First hole band in a continuum model of MoTe₂/WSe₂ at 0°

Take a moiré period of 5.0 nm and a mass of 0.6 mₑ, rounded so that a wave p = (h, j), in reciprocal vectors 60° apart, costs 134|p|² = 134(h² + hj + j²) meV. Summing over g = (1, 0), (−1, 1), (0, −1), and with illustrative couplings, one valley's holes see −16 Σ cos(g·r + 30°). K is (1/3, 1/3). With bands E₁(k) ≤ E₂(k) ≤ …, bound the first one's width W and the gap Δ = min E₂ − max E₁.

Bounds not marked as approximate are rounded outwards (lower ones down, upper ones up), scaled squared distances up and margins down. Percentages and bounds on W and Δ come from the printed numbers.

The potential is at least −41.6, so H ≥ 134|p|² − 41.6. Using that on the waves beyond a cutoff, in the Schur complement, gives a lower matrix to set against Ritz's. At Γ and ±K, combine each wave with its turns by 120°, which takes (1, 0) to (−1, 1), and by 240°, weighted by 1, ωᵐ and ω²ᵐ, with ω = exp(2πi/3). H conserves this rotation index m, and the waves with |p|² ≤ 1/3 give these small matrices:

k | m | diagonal entry | lowest level ≤ | with more waves
Γ | 0 | 0 | 0 | [−2.9, −2.8]
Γ | 1 | – | – | [125.3, 125.4]
Γ | 2 | – | – | [125.3, 125.4]
K | 0 | 134/3 − 16 cos 30° ≈ 30.81 | 30.9 | [29.0, 29.1]
K | 1 | 134/3 − 16 cos 150° ≈ 58.52 | 58.6 | [56.4, 56.5]
K | 2 | 134/3 − 16 cos 270° = 134/3 | 44.7 | [44.1, 44.2]

Time reversal gives −K the levels of K, with m = 1 and 2 exchanged. In the whole zone |k| ≤ 1/√3, and one lower matrix serves for all levels below 120 if the omitted waves lie higher:

waves | omitted waves at least | upper − lower for E₁ and E₂ at the corners
13 | 134(√4 − 1/√3)² − 41.6 ≈ 230 | up to about 0.65
19 | 134(√7 − 1/√3)² − 41.6 ≈ 532 | up to about 0.0020

The symmetry k → −k, the rotations and a mirror with complex conjugation leave 1/12 of the zone, a triangle with corners Γ = (0, 0), M = (1/2, 0) and K = (1/3, 1/3). Cut it into cells, and let μ ≤ E₁ be the lower matrix's least eigenvalue. For any point c, μ − 134|k − c|² is concave in k, so its least value at the corners bounds the whole cell. With rounded entries, four triangles give E₁ ≥ −3.0:

corners | μ there | c | 134 × squared distance to c | least difference
Γ, (1/4, 0), (1/12, 1/12) | −2.9, 5.0, −0.2 | (0.01, 0) | 0.1, 7.8, 2.5 | −3.0
(1/12, 1/12), (1/4, 0), (1/6, 1/6) | −0.2, 5.0, 7.6 | (1/12, 1/12) | 0, 2.8, 2.8 | −0.2
(1/6, 1/6), M, K | 7.6, 22.6, 29.0 | (1/6, 1/6) | 0, 11.2, 11.2 | 7.6
(1/4, 0), M, (1/6, 1/6) | 5.0, 22.6, 7.6 | (0.25, 0.01) | 0.1, 8.1, 2.5 | 4.9

From above, freeze each cell's lowest state at its centre. Its energy is convex in k, so the corners prove E₁ ≤ 35.0:

corners | frozen state's energy there
Γ, M, (1/6, 1/6) | −2.1, 29.2, 7.8
(1/6, 1/6), (1/3, 1/12), (1/4, 1/4) | 8.0, 15.4, 20.4
(1/4, 1/4), (1/3, 1/12), K | 20.3, 16.3, 35.0
(1/3, 1/12), M, K | 17.8, 24.5, 34.0

E₂ is bounded from below like E₁, after adding to the lower matrix a large multiple of the projector on the centre's lowest state, which has rank one. Conversely, E₁ ≤ −2.8606 at Γ, E₁ ≥ 29.0233 at K and E₂ ≤ 38.9174 at M, so Δ ≤ 9.8941 and W ≥ 31.8839. The slack is the distance to that, as a share of it. Now bisect the worst cell repeatedly, each half keeping its parent's bound if that is better. Here the corner values and distances aren't rounded.

triangles, at most | min E₁ ≥ | max E₁ ≤ | min E₂ ≥ | W ≤ | slack | time
4 | −2.9 | 35.0 | 34.3 | 37.9 | 19% | 58 ms
16 | −2.87 | 29.28 | 38.66 | 32.15 | 0.83% | 0.2 s
64 | −2.8665 | 29.0249 | 38.9164 | 31.8914 | 0.024% | 0.7 s

So 31.8839 ≤ W ≤ 31.8914 and 9.8915 ≤ Δ ≤ 9.8941 meV. The band is isolated, with Δ/W ≥ 0.31, and has m = 0, 0 and 0 at Γ, K and −K.

As the amplitude varies from its 16 meV, these are the lowest state's m and the least margin by which it lies below the next:

amplitude | Γ | K | −K
2 | 0, by 132 | 0, by 1.7 | 0, by 1.7
6 | 0, by 128 | 0, by 5.3 | 0, by 5.3
20 | 0, by 119 | 0, by 19 | 0, by 19
60 | 0, by 128 | 0, by 65 | 0, by 65